Is BrNC linear or bent?

Let ρ be the departure of the Br–N–C angle of BrNC from 180°, in radians, and model the bend as motion in a whole plane with radius ρ. In cm⁻¹,

H = −3.44∇² + V, V = 3293ρ² + 291ρ⁴.

V was fitted to CCSD(T)/def2-TZVPP energies along a relaxed scan to ρ = 0.8 (rms error 3 cm⁻¹), and K = 3.44 comes from the mass-weighted length of that path's inner part; the rounded numbers define H. Its levels E(n, ℓ) have n radial nodes and angular momentum ℓ. Bound γ = 1 − 4[E(0,1) − E(0,0)]/[E(1,0) − E(0,0)], which is −1 for a harmonic linear molecule and +1 for a rigidly bent one. All claims are about this model, not about experiment.

Bounds, including derived ones, are rounded outwards (lower ones down, upper ones up). Slacks come from the printed numbers.

V is lowest at 180°, with harmonic quantum 2√(3.44·3293) = 212.9. Put t = ρ². The uncertainty relation in sector ℓ is ⟨−∇²⟩⟨t⟩ ≥ (ℓ + 1)², so a line under V(t) gives a bound. V exceeds its tangent at t = b by 291(t − b)². For ℓ = 0, b = 0.03 gives −0.262 + 2√(3.44·3310.46), so E(0,0) ≥ 213.16. For ℓ = 1, b = 0.06 gives −1.048 + 4√(3.44·3327.92), so E(0,1) ≥ 426.93. For ℓ = 2, b = 0.1 gives −2.910 + 6√(3.44·3351.2), so E(0,2) ≥ 641.30.

From above, the radial function ρ^p exp(−kt) has ⟨tʲ⟩ = (p + 1)…(p + j)/(2k)ʲ and kinetic energy 2Kk(1 + ℓ²/p), or 2Kk at ℓ = 0. For ℓ = 0, p = 0 and k = 15.6 give kinetic energy 107.32800 and ⟨V⟩ = 105.54487 + 0.59788, so E(0,0) ≤ 213.4708. For ℓ = 1, p = 1 and k = 15.6 give kinetic energy 214.65600 and ⟨V⟩ = 211.08974 + 1.79364, so E(0,1) ≤ 427.5394. For ℓ = 2, p = 2 and k = 15.6 give kinetic energy 321.98400 and ⟨V⟩ = 316.63462 + 3.58728, so E(0,2) ≤ 642.2059.

Barta's bound, the least local energy Hψ/ψ of a nodeless radial function, can follow the shape of V. The function exp(−16.60095t)(1 + 0.64t)^1.7 has local energy

(213.458 + 274.023t + 63.7853t² + 168.032t³ + 119.194t⁴)/(1 + 0.64t)²,

which dips to 213.4582 at t = 0 and 213.4583 at t = 0.066. The table gives its minimum, checked by Sturm's theorem, and each bound's slack, which is its distance to the opposite bound in the last row of the final table, relative to the zero-point energy 213.5.

ℓ | Barta's function | bound | slack | slack of the tangent | slack from above
0 | exp(−16.60095t)(1 + 0.64t)^1.7 | 213.458 | 0.0054% | 0.14% | 0.00060%
1 | ρ exp(−17.67334t)(1 + 0.324t)^6.6 | 427.521 | 0.0080% | 0.28% | 0.00059%
2 | ρ² exp(−17.8593t)(1 + 0.303t)^7.6 | 642.169 | 0.015% | 0.42% | 0.0023%

E(1,0) has a node, so Barta's bound does not reach it. Write V = −4.9179 + 3368.66ρ² + 291(ρ² − 0.13)², and replace the square of R = ρ² − 0.13 by RPR ≤ R², where P projects on N states of the oscillator in front, as Bazley and Fox do. That lowers every level and leaves a finite matrix. With Ritz values from above, in N + 1 states:

N | E(0,0) | E(0,1) | E(0,2) | E(1,0) | γ | time
1 | [213.17, 213.47] | [426.94, 427.54] | [641.31, 642.21] | [641.2, 642.9] | [−1.005, −0.987] | 10 ms
2 | [213.46952, 213.46954] | [427.53813, 427.53815] | [642.20088, 642.20091] | [641.6, 642.9] | [−1.0001, −0.9939] | 10 ms
3 | [213.46952, 213.46954] | [427.53813, 427.53815] | [642.20089, 642.20091] | [642.79749, 642.79753] | [−0.994454, −0.994452] | 10 ms

So in this model BrNC is close to the linear limit. E(1,0) − E(0,2), which is zero for an oscillator, lies in [0.59658, 0.59664]; first order in 291ρ⁴ gives 2·291·3.44/3293 = 0.608.

Gaps and ratios use the printed bounds unless stated. Intermediate decimals and uncertified values are each rounded from full precision. The verdict uses the row N = 3.